Overlapping pair projectors on a graph of six sites and nine bonds

Each site has d states, and Pᵢⱼ projects two sites on the pair state (i,j) = Σₖ|kk⟩/√d. Enclose the lowest eigenvalue E₀ of
  (a) H = −3P₁₂ − 3P₁₃ − 3P₂₄ − 3P₃₄ − 3P₃₅ − 3P₃₆ − 3P₄₅ − 3P₄₆ − P₅₆, with d = 3
  (b) H = −2P₁₂ − P₁₃ − P₂₄ − 2P₃₄ − 2P₃₅ − 2P₃₆ − 2P₄₅ − 2P₄₆ − 2P₅₆, with d = 4
  (c) H = −2P₁₂ − 2P₁₃ − 2P₂₄ − 2P₃₄ − 2P₃₅ − 2P₃₆ − 2P₄₅ − 2P₄₆ − 3P₅₆, with d = 3

Bounds, including intermediate ones, are rounded outwards (lower ones down, upper ones up). Percentages come from the rounded numbers as printed.

(a) Giving each term its own lowest eigenvalue, E₀ ≥ −25. Two projectors that share a site obey PP′P = P/d², so their ranges overlap by 1/d. Divide each bond's coupling into weights w for its two ends. Around one site, Σ wP is then at most the top eigenvalue of the Gram matrix with diagonal w and other entries √(ww′)/d. That matrix is diagonal plus rank one, so a number λ, no less than any w, is at least that eigenvalue if Σ w/(dλ − (d − 1)w) ≤ 1. Split −H into the left sides of
  (3/2)P₁₂ + P₁₃ ≤ 1.73, as 1.5/2.19 + 1/3.19 ≤ 0.9985
  (3/2)P₁₂ + P₂₄ ≤ 1.73, as 1.5/2.19 + 1/3.19 ≤ 0.9985
  2P₁₃ + (3/2)P₃₄ + (5/2)P₃₅ + (5/2)P₃₆ ≤ 4.33, as 2/8.99 + 1.5/9.99 + 2.5/7.99 + 2.5/7.99 ≤ 0.9985
  2P₂₄ + (3/2)P₃₄ + (5/2)P₄₅ + (5/2)P₄₆ ≤ 4.33, as 2/8.99 + 1.5/9.99 + 2.5/7.99 + 2.5/7.99 ≤ 0.9985
  (1/2)P₃₅ + (1/2)P₄₅ + (1/2)P₅₆ ≤ 5/6, as 0.5/1.5 + 0.5/1.5 + 0.5/1.5 = 1
  (1/2)P₃₆ + (1/2)P₄₆ + (1/2)P₅₆ ≤ 5/6, as 0.5/1.5 + 0.5/1.5 + 0.5/1.5 = 1
So E₀ ≥ −1034/75 ≥ −13.7867.

For an upper bound, take 2a + 2b + c with a = (1,2)(3,5)(4,6), b = (1,2)(3,6)(4,5), c = (1,2)(3,4)(5,6). Two such products, drawn together, form loops, and overlap by d^(loops − pairs). Pᵢⱼ multiplies that by 1 if i and j are an odd number of steps apart on a loop, by 1/d if an even number, and by 1/d² if on different loops. So
  ⟨a|H|a⟩ = −(9 + 16/9) = −97/9
  ⟨a|b⟩ = 1/3, ⟨a|H|b⟩ = −(1/3)(15 + 4/3 + 6/9) = −17/3
  ⟨a|c⟩ = 1/3, ⟨a|H|c⟩ = −(1/3)(13 + 6/3 + 6/9) = −47/9
  ⟨b|H|b⟩ = −(9 + 16/9) = −97/9
  ⟨b|c⟩ = 1/3, ⟨b|H|c⟩ = −(1/3)(13 + 6/3 + 6/9) = −47/9
  ⟨c|H|c⟩ = −(7 + 18/9) = −9
and ⟨H⟩ = [4·(−97/9) + 8·(−17/3) + 4·(−47/9) + 4·(−97/9) + 4·(−47/9) − 9]/[4 + 8·(1/3) + 4·(1/3) + 4 + 4·(1/3) + 1] = −547/43 ≤ −12.7209.

Hence −13.7867 ≤ E₀ ≤ −12.7209, a gap of 11% of the trial energy's depth below the spectrum's mean (at −25/9). Numerically (uncertified) E₀ ≈ −13.3078, so the upper bound has 55% of the slack.

(b) Term by term, E₀ ≥ −16. Split −H into the left sides of
  P₁₂ + (1/2)P₁₃ ≤ 1.06, as 1/1.24 + 0.5/2.74 ≤ 0.9890
  P₁₂ + (1/2)P₂₄ ≤ 1.06, as 1/1.24 + 0.5/2.74 ≤ 0.9890
  (1/2)P₁₃ + P₃₄ + P₃₅ + P₃₆ ≤ 1.59, as 0.5/4.86 + 1/3.36 + 1/3.36 + 1/3.36 ≤ 0.9958
  (1/2)P₂₄ + P₃₄ + P₄₅ + P₄₆ ≤ 1.59, as 0.5/4.86 + 1/3.36 + 1/3.36 + 1/3.36 ≤ 0.9958
  P₃₅ + P₄₅ + P₅₆ ≤ 1.5, as 1/3 + 1/3 + 1/3 = 1
  P₃₆ + P₄₆ + P₅₆ ≤ 1.5, as 1/3 + 1/3 + 1/3 = 1
So E₀ ≥ −83/10 = −8.3.

For an upper bound, take a + b + c with a = (1,2)(3,4)(5,6), b = (1,2)(3,5)(4,6), c = (1,2)(3,6)(4,5). So
  ⟨a|H|a⟩ = −(6 + 10/16) = −53/8
  ⟨a|b⟩ = 1/4, ⟨a|H|b⟩ = −(1/4)(10 + 4/4 + 2/16) = −89/32
  ⟨a|c⟩ = 1/4, ⟨a|H|c⟩ = −(1/4)(10 + 4/4 + 2/16) = −89/32
  ⟨b|H|b⟩ = −(6 + 10/16) = −53/8
  ⟨b|c⟩ = 1/4, ⟨b|H|c⟩ = −(1/4)(10 + 4/4 + 2/16) = −89/32
  ⟨c|H|c⟩ = −(6 + 10/16) = −53/8
and ⟨H⟩ = [−53/8 + 2·(−89/32) + 2·(−89/32) − 53/8 + 2·(−89/32) − 53/8]/[1 + 2·(1/4) + 2·(1/4) + 1 + 2·(1/4) + 1] = −65/8 = −8.125.

Hence −8.3 ≤ E₀ ≤ −8.125, a gap of 2.5% of the trial energy's depth below the spectrum's mean (at −1). Numerically E₀ ≈ −8.1803, so the lower bound has 68% of the slack.

(c) Term by term, E₀ ≥ −19. Split −H into the left sides of
  P₁₂ + P₁₃ ≤ 4/3, as 1/2 + 1/2 = 1
  P₁₂ + P₂₄ ≤ 4/3, as 1/2 + 1/2 = 1
  P₁₃ + P₃₄ + P₃₅ + P₃₆ ≤ 2, as 1/4 + 1/4 + 1/4 + 1/4 = 1
  P₂₄ + P₃₄ + P₄₅ + P₄₆ ≤ 2, as 1/4 + 1/4 + 1/4 + 1/4 = 1
  P₃₅ + P₄₅ + (3/2)P₅₆ ≤ 2, as 1/4 + 1/4 + 1.5/3 = 1
  P₃₆ + P₄₆ + (3/2)P₅₆ ≤ 2, as 1/4 + 1/4 + 1.5/3 = 1
So E₀ ≥ −32/3 ≥ −10.6667.

For an upper bound, take a + b + c with a = (1,2)(3,4)(5,6), b = (1,3)(2,4)(5,6), c = (1,2)(3,5)(4,6). So
  ⟨a|H|a⟩ = −(7 + 12/9) = −25/3
  ⟨a|b⟩ = 1/3, ⟨a|H|b⟩ = −(1/3)(11 + 8/9) = −107/27
  ⟨a|c⟩ = 1/3, ⟨a|H|c⟩ = −(1/3)(11 + 4/3 + 4/9) = −115/27
  ⟨b|H|b⟩ = −(7 + 12/9) = −25/3
  ⟨b|c⟩ = 1/9, ⟨b|H|c⟩ = −(1/9)(15 + 4/3) = −49/27
  ⟨c|H|c⟩ = −(6 + 13/9) = −67/9
and ⟨H⟩ = [−25/3 + 2·(−107/27) + 2·(−115/27) − 25/3 + 2·(−49/27) − 67/9]/[1 + 2·(1/3) + 2·(1/3) + 1 + 2·(1/9) + 1] = −1193/123 ≤ −9.6991.

Hence −10.6667 ≤ E₀ ≤ −9.6991, a gap of 13% of the trial energy's depth below the spectrum's mean (at −19/9). Numerically E₀ ≈ −10.2837, so the upper bound has 60% of the slack.